Temple's bound with a proved gap for a 16-site piece of the square lattice in the Hubbard model

The sites, with one orbital each, lie on a square grid:

 1   2   3
 4       5   6   7   8
 9  10  11      12  13
        14  15  16

The 18 nearest-neighbour bonds are 1–2–3, 5–6–7–8, 9–10–11, 12–13, 14–15–16, 1–4, 3–5, 4–9, 5–11, 7–12, 8–13, 11–14 and 12–16. The Hamiltonian is H = −t Σ hᵢⱼ + U Σ nᵢ↑nᵢ↓, where hᵢⱼ = Σσ (c†ᵢσ cⱼσ + h.c.) hops along a bond. Here t = 1 and U = 4, so energies are in units of t.

With four electrons and total spin 1, this finite lattice model has 7,140 multiplets, with energies E₀ ≤ E₁ ≤ …. We bound E₀ from both sides, using only products of the Hamiltonian with vectors.

Bounds are rounded outwards: lower ones (including Temple's ρ) down, and upper ones (the mean energies) up. Differences and percentages come from the printed numbers.

Temple's inequality says that a state with mean energy m and variance σ² gives E₀ ≥ m − σ²/(ρ − m), provided that m < ρ ≤ E₁. It follows from ⟨(H − E₀)(H − ρ)⟩ ≥ 0. A Ritz value for E₁ is an upper bound, so it can't serve as ρ. But the repulsion is positive, so no level Eⱼ falls as U grows, and at U = 0 all are known. The one-electron levels are ±2.3929, ±2.1035, ±1.6791, ±1.5768, ±1.3372, ±0.6926, ±0.5251 and 0 (twice). Listing their occupations from the lowest up, the free triplets begin:

level | occupations | energy
E₀ | 211 | −8.5684
E₁ | 2101 | −8.4661
E₂ | 121 | −8.2790
E₃ | 21001 | −8.2265
E₄ | 1201 | −8.1767
E₅ | 2011 | −8.0417
E₆ | 12001 | −7.9371

The free E₁ gives ρ = −8.467, but at U = 4 the best trial state has m = −8.124864, which is above it. So start from E₆ ≥ −7.938 and raise U in steps, with the start and the steps planned from the numerical low spectrum up to the final U. Eⱼ ≥ x means that at most j levels lie below x, so finding i of them in a window under x leaves at most j − i below the window, there and at all larger U. Residuals verify each value to 10⁻⁴ (0.1 s in all, without the planning).

U | known | eigenvalues found below that | conclusion
0.65 | E₆ ≥ −7.938 | −7.9405 | E₅ ≥ −7.941
1.45 | E₅ ≥ −7.941 | −7.9466, −7.9838 | E₃ ≥ −7.984
2.6 | E₃ ≥ −7.984 | −7.9884 | E₂ ≥ −7.989
4 | E₂ ≥ −7.989 | −8.0037 | E₁ ≥ −8.004

So ρ = −8.004 is valid at U = 4, whereas such a chain from E₄ or E₅ is estimated to end near −8.25 or −8.11. The trial states are Lanczos vectors grown from the free ground triplet, which has Σ⟨nᵢ↑nᵢ↓⟩ = 0.0012 + 0.0023 + 0.0046 + 2×0.0008 + 0.0212 + 0.0098 + 0.0471 + 0.0154 + 0.0032 + 0.0262 + 0.0421 + 0.0144 + 0.0090 + 0.0055 + 0.0071 = 0.2107, and so m ≈ −8.5684 + 4×0.2107. The tridiagonal matrix begins with −7.73, 0.28, −2.72, −2.91, −1.49 on its diagonal and 1.63, 2.45, 2.44, 2.82 beside it. Lehmann's bound is Temple's for the vector of the same Krylov space that makes it highest. Widths are shares of the 0.400 that m gains in all.

Lanczos steps | m ≥ E₀ | σ² | ρ − m | Temple | width | Lehmann | width
0 | −7.725 | 2.66 | −0.279 | no bound | – | no bound | –
1 | −8.045 | 0.222 | 0.041 | −13.5 | 1364% | −13.2 | 1289%
2 | −8.0923 | 0.0589 | 0.0883 | −8.76 | 167% | −8.63 | 134%
3 | −8.107 | 0.0297 | 0.103 | −8.40 | 73% | −8.29 | 46%
4 | −8.113 | 0.0174 | 0.109 | −8.28 | 42% | −8.195 | 21%
6 | −8.1202 | 0.00708 | 0.1162 | −8.182 | 15% | −8.145 | 6.2%
8 | −8.1231 | 0.00338 | 0.1191 | −8.152 | 7.2% | −8.1323 | 2.3%
10 | −8.12403 | 0.00132 | 0.12003 | −8.136 | 3.0% | −8.1277 | 0.92%
12 | −8.1244 | 0.000608 | 0.1204 | −8.1295 | 1.3% | −8.1260 | 0.40%
15 | −8.12468 | 0.000250 | 0.12068 | −8.1268 | 0.53% | −8.12517 | 0.12%
20 | −8.124840 | 0.000059 | 0.120840 | −8.12533 | 0.12% | −8.124931 | 0.023%
25 | −8.124864 | 0.0000043 | 0.120864 | −8.124900 | 0.0090% | −8.124876 | 0.0030%

Taking E₀ ≈ −8.124864, after six steps the upper bound is off by 0.0047 and Temple's by 0.057. The inequality allows the admixed states to sit at ρ, 0.121 above E₀, while their typical excitation energy σ²/(m − E₀) is 0.00708/0.0047 ≈ 1.5. Temple's last bound is −8.124900, and Lehmann's best gives −8.124876 ≤ E₀ ≤ −8.124864. This triplet is nondegenerate, with the next at least 0.120864 higher.